Exactly solvable pieces for the SU(3) Heisenberg model on a five-coordinated hexagonal net, J = (1/4, 1, 1)

SU(3) spins, each with three colours, sit on an infinite five-coordinated hexagonal net. Its 3D cell has six sites (A1 to A6), and A4(−1,−1,−1) is A4 shifted by (−1,−1,−1) cells. Each cell's 15 bonds form three symmetry classes:
class 1, J₁ = 1/4: A1–A2, A1–A3, A2–A4(−1,−1,−1), A3–A5(0,−1,1), A4–A6, A5–A6(−1,0,0) (making chains)
class 2, J₂ = 1: A1–A6, A2–A5, A3–A4(0,−1,0) (making dimers)
class 3, J₃ = 1: A1–A4, A1–A5, A2–A3(−1,0,−1), A2–A6(−1,0,0), A3–A6, A4–A5(0,0,1) (making chains)
H = Σ J Pᵢⱼ counts each bond once, and Pᵢⱼ swaps two sites' colours. Bound the ground-state energy per site, e.

Decimal bounds are rounded outwards (lower ones down, upper ones up). Gaps and percentages come from the printed numbers.

Let pₖ be the mean of ⟨P⟩ over class k. The classes have 1, 1/2 and 1 bonds per site, so e = (1/4)p₁ + (1/2)p₂ + p₃. An operator inequality on a small piece, averaged over its symmetry copies, constrains p₁, p₂ and p₃ in any state. Minimizing e under such constraints gives a lower bound. A piece's sites are numbered as listed. The sum C of all swaps within a set equals Σ (column − row) over the boxes of its Young diagram, which has at most three rows, and subsets' diagrams combine by the Littlewood–Richardson rule. Diagrams are given by row lengths, in the order of the C terms.

Single bonds allow −1 ≤ p₁, p₂, p₃ ≤ 1, so e ≥ −7/4, with the optimum p = (−1, −1, −1).

Stars.
(a) On the three-arm star {A1, A4, A5, A6}, P₁₂+P₁₃+P₁₄ = C(1…4) − C(2…4) has minimum −2, at [2,1,1] [2,1] (C = −2, 0), and next −1, at [3,1] [3] (C = 2, 3). Its bonds 1–4 (class 2) and 1–2, 1–3 (class 3) give p₂ + 2p₃ ≥ −2, which the last optimum's −3 violates.
(b) On the four-arm star {A1, A2, A4, A5, A6}, P₁₂+P₁₃+P₁₄+P₁₅ = C(1…5) − C(2…5) has minimum −2, at [2,2,1] [2,2] (C = −2, 0) and [3,1,1] [3,1] (C = 0, 2), and next −1, at [4,1] [4] (C = 5, 6). Its bonds 1–2 (class 1), 1–5 (class 2) and 1–3, 1–4 (class 3) give p₁ + p₂ + 2p₃ ≥ −2, which the last optimum's −4 violates.
By (a) and (b), e = (1/4)(p₂ + 2p₃) + (1/4)(p₁ + p₂ + 2p₃) ≥ −1/2 − 1/2 = −1, now at p = (0, −1, −1/2).

Simplices gain nothing, as p = (0, −1, −1/2) still satisfies the one inequality kept for these pieces: p₁ + p₂ + p₃ ≥ −3, from equal weights on the triangle {A1, A4, A6}.

Complete multipartite pieces.
(c) On the square {A1, A6, A3, A4} (opposite corners first), P₁₃+P₁₄+P₂₃+P₂₄ = C(1…4) − C(3,4) − C(1,2) has minimum −2, at [2,1,1] [2] [1,1] (C = −2, 1, −1) and [2,2] [2] [2] (C = 0, 1, 1), up to swapping like groups of sites, and next 0, for example at [2,1,1] [1,1] [1,1] (C = −2, −1, −1). Its bonds 1–3, 2–4 (class 1) and 1–4, 2–3 (class 3) give 2p₁ + 2p₃ ≥ −2, which the last optimum's −1 satisfies.
They gain nothing, as p = (0, −1, −1/2) still satisfies the one inequality kept for these pieces.

Pieces with weighted inner bonds gain nothing, as p = (0, −1, −1/2) still satisfies all 38 inequalities kept for these pieces, which aren't listed here.

Trial states give upper bounds.
A group of n sites, antisymmetrized in n colours, has P = −1 inside. Between groups of n and m sites with s colours in common, ⟨P⟩ = s/(nm).
Colour {A1, A4} with 1,2, {A2, A5} with 2,3 and {A3, A6} with 1,3, and repeat in every cell. Then p₁ = 1/4, p₂ = (−1 + 2 × 1/4)/3 = −1/6 and p₃ = (2 × (−1) + 4 × 1/4)/6 = −1/6, so e ≤ −3/16 = −0.1875.
Colour {A1, A2, A5} with 1,2,3 and {A3, A6, A4(0,−1,0)} with 1,2,3, and repeat in every cell. Then p₁ = (−1 + 5 × 1/3)/6 = 1/9, p₂ = (2 × (−1) + 1/3)/3 = −5/9 and p₃ = (2 × (−1) + 4 × 1/3)/6 = −1/9, so e ≤ −13/36 < −0.3611.
Random colours have e = 7/12, and the second state gains 17/18 on that.

Each row keeps the pieces above it, except in the last column. Gaps run from the exact fractions above to the −13/36 of the second state, relative to that gain.
pieces added | inequalities kept for these pieces (the strongest for each left side) | e ≥ | gap | e ≥ from these and single bonds
single bonds | 6 | −1.7500 | 147% | −1.7500
stars | 13 | −1.0000 | 68% | −1.0000
simplices | 1 | −1.0000 | 68% | −1.7500
complete multipartite pieces | 1 | −1.0000 | 68% | −1.5000
pieces with weighted inner bonds | 38 | −1.0000 | 68% | −1.1786
The last column also rests on:
  −p₁ + 2p₂ + 2p₃ ≥ −3, from weights 2 (1–2, 1–3) and −1 (2–3) on the triangle {A1, A4, A6}
  3p₁ + p₂ + 4p₃ ≥ −4, from weights 2 (3–4, 3–5) and 1 (1–2, 1–3, 1–4, 1–5) on the 5-site piece {A1, A5, A6, A3, A4}
  for complete multipartite pieces, e = (1/2)p₂ + (3/4)p₃ + (1/8)(2p₁ + 2p₃) ≥ −1/2 − 3/4 − 1/4 = −3/2
  for pieces with weighted inner bonds, e = (1/14)p₃ + (5/28)(−p₁ + 2p₂ + 2p₃) + (1/7)(3p₁ + p₂ + 4p₃) ≥ −1/14 − 15/28 − 4/7 = −33/28
Of the inequalities kept in all rows together, 47 aren't printed above, as no bound in the table needs them.

So −1.0000 ≤ e ≤ −0.3611. The second state leaves slack 11/9 in (a) and 4/3 in (b). Multiplied by 1/4 and 1/4, that is 48% and 52% of the gap of 23/36. With e ≤ −13/36, single bonds and the lettered inequalities force p₃ ≤ 0.389.

Varying J₁ alone also uses:
  2p₁ + p₂ + 2p₃ ≥ −2, from equal weights on the five-arm star {A1, A2, A3, A4, A5, A6}
The bound is then a broken line:
J₁ | optimal p | e ≥
0 to 1 | (0, −1, −1/2) | −1
1 to 2 | (−1, 0, 0) | −J₁